Half molecule, half atom: a lower bound for masses 1, 1/2 and 2 and charges −1, −1 and 1

In the 3D continuum (ħ = 1), three particles with masses 1, 1/2 and 2 and charges −1, −1 and 1 have
H = p₁²/2 + p₂² + p₃²/4 + 1/r₁₂ − 1/r₁₃ − 1/r₂₃.
E is the bottom of the spectrum at zero total momentum.

Final and intermediate bounds are rounded outwards (lower ones down, upper ones up), with their coefficients and those of P rounded in the safe direction. Gaps come from the printed bounds.

1. The split. H is the sum of a molecule with 1 and 2 fixed and an atom with 3 fixed, so E is at least the sum of their lowest energies:
H′ = p₃²/4 + 0.32(1.05/r₁₂ − 1/r₁₃ − 1/r₂₃),
H″ = p₁²/2 + p₂² + 0.664/r₁₂ − 0.68/r₁₃ − 0.68/r₂₃.
By scaling, H′ is at least 2·0.32² times the least value of ε + 1.05/R, where ε is the lowest level of h = −∇²/2 − 1/r₁ − 1/r₂ with centres R apart.

2. The molecule at a few distances. Put ξ = (r₁ + r₂)/R, η = (r₂ − r₁)/R, x = η² and ψ = (ξ + c)^σ·e^(−pξ)P(x), with σ = 2R/(2p) − 1. Then hψ/ψ + 2p²/R² = (GP/P − f)/(2r₁r₂), where y = 1/(ξ + c),
f = σ[2pc + σ + 1 − 2(p(c² − 1) + cσ)y + (σ − 1)(c² − 1)y²] and GP = (1 − x)(p²P − 2P′ − 4xP″) + 4xP′.
By Barta's inequality, P > 0 and GP ≥ P·max f prove that h is at least −2p²/R². P comes from the power series, and a polynomial is nonnegative on [0, 1] if its coefficients' running sums are.
R = 1.3, p = 1.07: σ = 2.6/2.14 − 1 ≈ 0.21495, and c = 0.9 gives f ≤ 0.676 + 0.005y + 0.033y² ≤ 0.688 for 0 < y ≤ 1/1.9. P = 1 + 0.22x has GP − 0.688P = 0.0169 + 0.275618x − 0.251878x² ≥ 0. So R²ε ≥ −2.2898.
R = 2.3, p = 1.66: σ = 4.6/3.32 − 1 ≈ 0.38554, and c = 0.9 gives f ≤ 1.687 − 0.024y + 0.046y² ≤ 1.688 for 0 < y ≤ 1/1.9. P = 1 + 0.53x + 0.08x² has GP − 1.688P = 0.0076 + 0.030228x + 0.22494x² − 0.220448x³ ≥ 0. So R²ε ≥ −5.5112.
R = 4.2, p = 2.63: σ = 8.4/5.26 − 1 ≈ 0.59696, and c = 0.9 gives f ≤ 3.780 − 0.044y + 0.046y² ≤ 3.78 for 0 < y ≤ 1/1.9. P = 1 + 1.56x + 0.61x² + 0.11x³ has GP − 3.78P = 0.0169 + 0.016664x + 0.023145x² + 0.74575x³ − 0.760859x⁴ ≥ 0. So R²ε ≥ −13.8338.
R = 8.2, p = 4.62: σ = 16.4/9.24 − 1 ≈ 0.77489, and c = 0.9 gives f ≤ 7.820 + 0.280y + 0.034y² ≤ 7.977 for 0 < y ≤ 1/1.9. P = 1 + 6.6x + 8.8x² + 5.1x³ + 1.7x⁴ has GP − 7.977P = 0.1674 + 0.88044x − 0.23992x² − 0.65698x³ + 36.26814x⁴ − 36.28548x⁵ ≥ 0. So R²ε ≥ −42.6888.

3. Between them. R²ε is concave, since in units of R the operator R²h is linear in R. So it lies above its chords, and for U = ε + 1.05/R:
R ≤ 0.75: the united atom gives R²ε ≥ −2R², and U ≥ −0.6.
0.75 to 1.3: R²ε ≥ 0.463 − 2.118R, so U ≥ 0.463/R² − 1.068/R ≥ −0.616, with the minimum at R ≈ 0.867.
1.3 to 2.3: R²ε ≥ 1.898 − 3.222R, so U ≥ 1.898/R² − 2.172/R ≥ −0.622, with the minimum at R ≈ 1.75.
2.3 to 4.2: R²ε ≥ 4.565 − 4.381R, so U ≥ 4.565/R² − 3.331/R ≥ −0.608, with the minimum at R ≈ 2.74.
4.2 to 8.2: R²ε ≥ 16.465 − 7.214R, so U ≥ 16.465/R² − 6.164/R ≥ −0.577, with the minimum at R ≈ 5.34.
R ≥ 8.2: ε rises with R (Lieb and Simon), so U ≥ −42.6888/8.2² ≥ −0.635.
So H′ ≥ −2·0.32²·0.635 ≥ −0.1301.

4. The atom. Without 0.664/r₁₂ the ground state is exp(−0.68r₁₃ − 0.34r₂₃), at −0.2312 − 0.1156 = −0.3468, and the next level is 0.0867 higher. The bare ground state has ⟨r₁₂⟩ = 3/1.36 + 3/0.68 − (3·0.68² + 7·0.68·0.34 + 3·0.34²)/(2·1.02³) ≤ 5.039, so by Cauchy–Schwarz 0.664/r₁₂ is at least 0.664/5.039 times its projector. That lifts this one state and leaves the next level where it is.
H″ ≥ −0.3468 + min(0.664/5.039, 0.0867) = −0.2601. Together, E ≥ −0.1301 − 0.2601 = −0.3902.

5. Bazley's bound on the whole of H. With p₃² dropped, the bare state exp(−r₁₃ − r₂₃/2) has ⟨r₁₂⟩ = 185/54, and the same projection gives E ≥ −3/4 + min(1/(185/54), 3/16) = −0.5625.

6. A trial state. Any state's mean energy bounds E from above. Put r₁₂ = x + y, r₁₃ = x + z, r₂₃ = y + z, with volume r₁₂r₁₃r₂₃ dx dy dz. For the weight exp(−αx − βy − γz), let Π = αβγ. In units of 1/Π³, the overlap (the integral of 1) is 2(α + β + γ)(αβ + αγ + βγ) − 4Π, and the integral of 1/r₁₂ is 2α²β² + (α + β + γ)Π. By parts, ψ = e^(−F) has ⟨p²⟩ = ⟨∇²F⟩/2. Take ψ = exp(−6r₁₃ − r₂₃/2).
ψ² has (α, β, γ) = (12, 1, 13), Π = 156 and overlap 2·26·181 − 4·156 = 8788. 1/r₁₂ gives 2·12² + 4056 = 4344, 1/r₁₃ gives 2·156² + 4056 = 52728 and 1/r₂₃ gives 2·13² + 4056 = 4394.
Then p₁² gives 6·52728 = 316368, p₂² gives (1/2)·4394 = 2197 and p₃² gives 6·52728 + (1/2)·4394 = 318565. The kinetic energy is (1/2)·316368 + 2197 + (1/4)·318565 = 960089/4 and the net attraction is −4344 + 52728 + 4394 = 52778.
Multiplying the exponents by λ gives ⟨H⟩ ≤ 27.313λ² − 6.0056λ. At λ ≈ 0.1099, E ≤ −6.0056²/(4·27.313) ≤ −0.3301. That fails to prove binding: an atom with the other particle far away does better, E ≤ −1/3 ≤ −0.3333.

Result: −0.3902 ≤ E ≤ −0.3333. Relative to the separate atom's binding, 0.3333, the gaps are 17.1% (molecule plus atom) and 68.8% (Bazley).

Second case. Three particles with masses 1, 1/2 and 2 and charges −1, −1 and 5/4 have
H = p₁²/2 + p₂² + p₃²/4 + 1/r₁₂ − 5/(4r₁₃) − 5/(4r₂₃).

1. The split.
H′ = p₃²/4 + 0.4(1.05/r₁₂ − 1/r₁₃ − 1/r₂₃),
H″ = p₁²/2 + p₂² + 0.58/r₁₂ − 0.85/r₁₃ − 0.85/r₂₃.
By scaling, H′ is at least 2·0.4² times the least value of ε + 1.05/R, where ε is the lowest level of h = −∇²/2 − 1/r₁ − 1/r₂ with centres R apart.

2. The molecule at a few distances.
R = 1.1, p = 0.928: σ = 2.2/1.856 − 1 ≈ 0.18534, and c = 0.92 gives f ≤ 0.5362 − 0.0103y + 0.0232y² ≤ 0.5372 for 0 < y ≤ 1/1.92. P = 1 + 0.16x has GP − 0.5372P = 0.003984 + 0.15065344x − 0.13778944x² ≥ 0. So R²ε ≥ −1.722368.
R = 1.9, p = 1.43: σ = 3.8/2.86 − 1 ≈ 0.32867, and c = 0.9 gives f ≤ 1.283 − 0.015y + 0.042y² ≤ 1.287 for 0 < y ≤ 1/1.9. P = 1 + 0.378x + 0.042x² has GP − 1.287P = 0.0019 + 0.0055862x + 0.0988596x² − 0.0858858x³ ≥ 0. So R²ε ≥ −4.0898.
R = 3, p = 2.04: σ = 6/4.08 − 1 ≈ 0.47059, and c = 0.9 gives f ≤ 2.421 − 0.033y + 0.048y² ≤ 2.421 for 0 < y ≤ 1/1.9. P = 1 + 0.87x + 0.21x² has GP − 2.421P = 0.0006 + 0.052722x + 0.944934x² − 0.873936x³ ≥ 0. So R²ε ≥ −8.3232.
R = 5.1, p = 3.07: σ = 10.2/6.14 − 1 ≈ 0.66124, and c = 0.9 gives f ≤ 4.753 − 0.015y + 0.043y² ≤ 4.758 for 0 < y ≤ 1/1.9. P = 1 + 2.333x + 1.288x² + 0.326x³ has GP − 4.758P = 0.0009 + 0.0049777x + 0.0026755x² + 3.0741382x³ − 3.0725174x⁴ ≥ 0. So R²ε ≥ −18.8498.
R = 9.3, p = 5.15: σ = 18.6/10.3 − 1 ≈ 0.80583, and c = 0.926 gives f ≤ 9.141 − 0.019y + 0.023y² ≤ 9.141 for 0 < y ≤ 1/1.926. P = 1 + 8.69x + 14.7x² + 10.6x³ + 4.3x⁴ + 1.14x⁵ has GP − 9.141P = 0.0015 + 0.262735x + 1.027525x² − 1.23685x³ + 0.60195x⁴ + 31.16816x⁵ − 30.23565x⁶ ≥ 0. So R²ε ≥ −53.045.

3. Between them.
R ≤ 0.75: the united atom gives R²ε ≥ −2R², and U ≥ −0.6.
0.75 to 1.1: R²ε ≥ 0.155 − 1.707R, so U ≥ 0.155/R² − 0.657/R ≥ −0.601, with the minimum at R = 0.75.
1.1 to 1.9: R²ε ≥ 1.533 − 2.960R, so U ≥ 1.533/R² − 1.91/R ≥ −0.595, with the minimum at R ≈ 1.61.
1.9 to 3: R²ε ≥ 3.223 − 3.849R, so U ≥ 3.223/R² − 2.799/R ≥ −0.608, with the minimum at R ≈ 2.30.
3 to 5.1: R²ε ≥ 6.715 − 5.013R, so U ≥ 6.715/R² − 3.963/R ≥ −0.585, with the minimum at R ≈ 3.39.
5.1 to 9.3: R²ε ≥ 22.674 − 8.142R, so U ≥ 22.674/R² − 7.092/R ≥ −0.555, with the minimum at R ≈ 6.39.
R ≥ 9.3: ε rises with R (Lieb and Simon), so U ≥ −53.045/9.3² ≥ −0.614.
So H′ ≥ −2·0.4²·0.614 ≥ −0.1965.

4. The atom. Without 0.58/r₁₂ the ground state is exp(−0.85r₁₃ − 0.425r₂₃), at −0.36125 − 0.180625 = −0.541875, and the next level is 867/6400 higher. The bare ground state has ⟨r₁₂⟩ = 3/1.7 + 3/0.85 − (3·0.85² + 7·0.85·0.425 + 3·0.425²)/(2·1.275³) ≤ 4.031, so by Cauchy–Schwarz 0.58/r₁₂ is at least 0.58/4.031 times its projector.
H″ ≥ −0.541875 + min(0.58/4.031, 867/6400) ≥ −0.4065. Together, E ≥ −0.1965 − 0.4065 = −0.603.

5. Bazley's bound on the whole of H. With p₃² dropped, the bare state exp(−5r₁₃/4 − 5r₂₃/8) has ⟨r₁₂⟩ = 74/27, and the same projection gives E ≥ −75/64 + min(1/(74/27), 75/256) = −225/256 ≥ −0.8790.

6. A trial state. Take ψ = exp(−5r₁₃/2 − r₂₃/2).
ψ² has (α, β, γ) = (5, 1, 6), Π = 30 and overlap 2·12·41 − 4·30 = 864. 1/r₁₂ gives 2·5² + 360 = 410, 1/r₁₃ gives 2·30² + 360 = 2160 and 1/r₂₃ gives 2·6² + 360 = 432.
Then p₁² gives (5/2)·2160 = 5400, p₂² gives (1/2)·432 = 216 and p₃² gives (5/2)·2160 + (1/2)·432 = 5616. The kinetic energy is (1/2)·5400 + 216 + (1/4)·5616 = 4320 and the net attraction is −410 + (5/4)·2160 + (5/4)·432 = 2830.
Multiplying the exponents by λ gives ⟨H⟩ ≤ 5λ² − 3.2754λ. At λ ≈ 0.3275, E ≤ −3.2754²/(4·5) ≤ −0.5364.

Result: −0.603 ≤ E ≤ −0.5364. Relative to the trial state's total binding, 0.5364, the gaps are 12.4% (molecule plus atom) and 63.9% (Bazley). A large basis gives −0.5422 (uncertified), 0.0608 above the lower bound and 0.0058 below the upper.